A Landau-level droplet of ten spin-polarized fermions at L = 52 with Gaussian repulsion: bounds from smaller clusters

Ten spin-polarized fermions in the plane are restricted to one Landau level, with orbitals of angular momentum 0, 1, 2, … and total angular momentum L = 52, which leaves 15 states. A pair of relative angular momentum m (odd) has the energy V_m = (3/4)^m, as for a Gaussian potential in the lowest level. Bound the least interaction energy E.

Bounds are rounded outwards (lower ones down, upper ones up), the certificate's constant down, and the first term of each S(x) up. Gaps come from the printed numbers.

The energy is Σ V_m n_m, where n_m ≥ 0 is the mean number of pairs with that m, so conditions on the n_m bound it from below. The m of the 45 pairs sum to 10/2 times the part of L that isn't in the centre of mass, so Σ m n_m ≤ 10·52/2 = 260, a mean m ≤ 52/9. The optimum, on the convex hull of V_m, is n₅ = 27.5 and n₇ = 17.5, with V₅ = 243/1024 and V₇ ≈ 0.1335, so E ≥ 27.5·(243/1024) + 17.5·0.1335 → 8.86.

The guiding-centre structure factor at wave number √x is a mean square. Averaged over directions, that says S(x) = 5 exp(x/2) + Σ n_m L_m(x) ≥ 0, with Laguerre's L_m. With the first term rounded up, that optimum has S(0.6) ≈ 6.75 + 27.5·(−0.5336) + 17.5·(−0.5042) ≈ −16.7. Imposing it at 19 points up to x = 5 gives 14.24, at n₁ ≈ 9.76, n₃ ≈ 9.69, n₅ ≈ 8.00, n₉ ≈ 5.94 and n₁₁ ≈ 11.61 (rounded afterwards). The rounded certificate is V_m ≥ 0.6579 − 0.0497 m + 0.101 L_m(0.5) + 0.251 L_m(0.6) + 0.00617 L_m(2.5) for m = 1, 3, …, 51, so E ≥ 45·0.6579 − 0.0497·260 − 0.101·6.43 − 0.251·6.75 − 0.00617·17.46 ≥ 14.23. The unrounded certificate, which isn't printed, proves the stronger 14.24.

Clusters give another bound. Let e_k(M) be the least energy of k particles with angular momentum M. Any k of the ten have the same energy per pair as the whole, and a mean internal M ≤ 52(k − 1)/9, so the lower convex hull of e_k over all M ≤ 52 bounds that energy. Only M near the mean are listed, but the hull also takes in the others, bounded by diagonalization or by the hull for k − 1.
k = 3, mean M ≤ 104/9: for M = 7 to 16, e₃ ≥ 1.3463, 1.178, 0.9, 0.9, 0.8222, 0.6023, 0.6023, 0.578, 0.4027, 0.4027. The hull rests on M = 9 and 12, so E ≥ (45/3)·[(4/27)·0.9 + (23/27)·0.6023] ≥ 9.69.
k = 4, mean M ≤ 52/3: for M = 13 to 22, e₄ ≥ 2.1856, 1.9264, 1.9264, 1.7992, 1.6661, 1.4251, 1.4251, 1.3632, 1.2628, 1.0632. The hull rests on M = 14 and 18, so E ≥ (45/6)·[(1/6)·1.9264 + (5/6)·1.4251] ≥ 11.31.
k = 5, mean M ≤ 208/9: for M = 19 to 28, e₅ ≥ 3.4762, 3.218, 3.218, 3, 2.86, 2.759, 2.5323, 2.5033, 2.4169, 2.3006. The hull rests on M = 20 and 25, so E ≥ (45/10)·[(17/45)·3.218 + (28/45)·2.5323] ≥ 12.56.

From above, the best single configuration, in the orbitals 0, 1, 2, 4, 5, 6, 7, 8, 9, 10, has n₁, n₃, …, n₁₅ ≈ 11.27, 9.20, 6.88, 5.25, 4.09, 2.90, 2.49, 1.65 and, from all its unrounded n_m, E ≤ 15.20. Diagonalization gives 10.94, 9.46, 6.81, 5.19, 4.27, 2.97, 2.40, 1.61 and E ≤ 15.04.
bound | largest matrix | E ≥ | gap/15.04 | time
pairs | 1 | 8.86 | 41% | –
pairs and S(x) | 1 | 14.24 | 5.3% | 20 ms
k = 3 | 21 | 9.69 | 36% | 10 ms
k = 4 | 94 | 11.31 | 25% | 30 ms
k = 5 | 540 | 12.56 | 16% | 0.2 s

For L = 49 to 54, the best of these methods, rerun at each L, put E in [15.01, 15.86], [14.75, 15.59], [14.49, 15.32], [14.24, 15.04], [14.02, 14.75], [13.81, 14.44].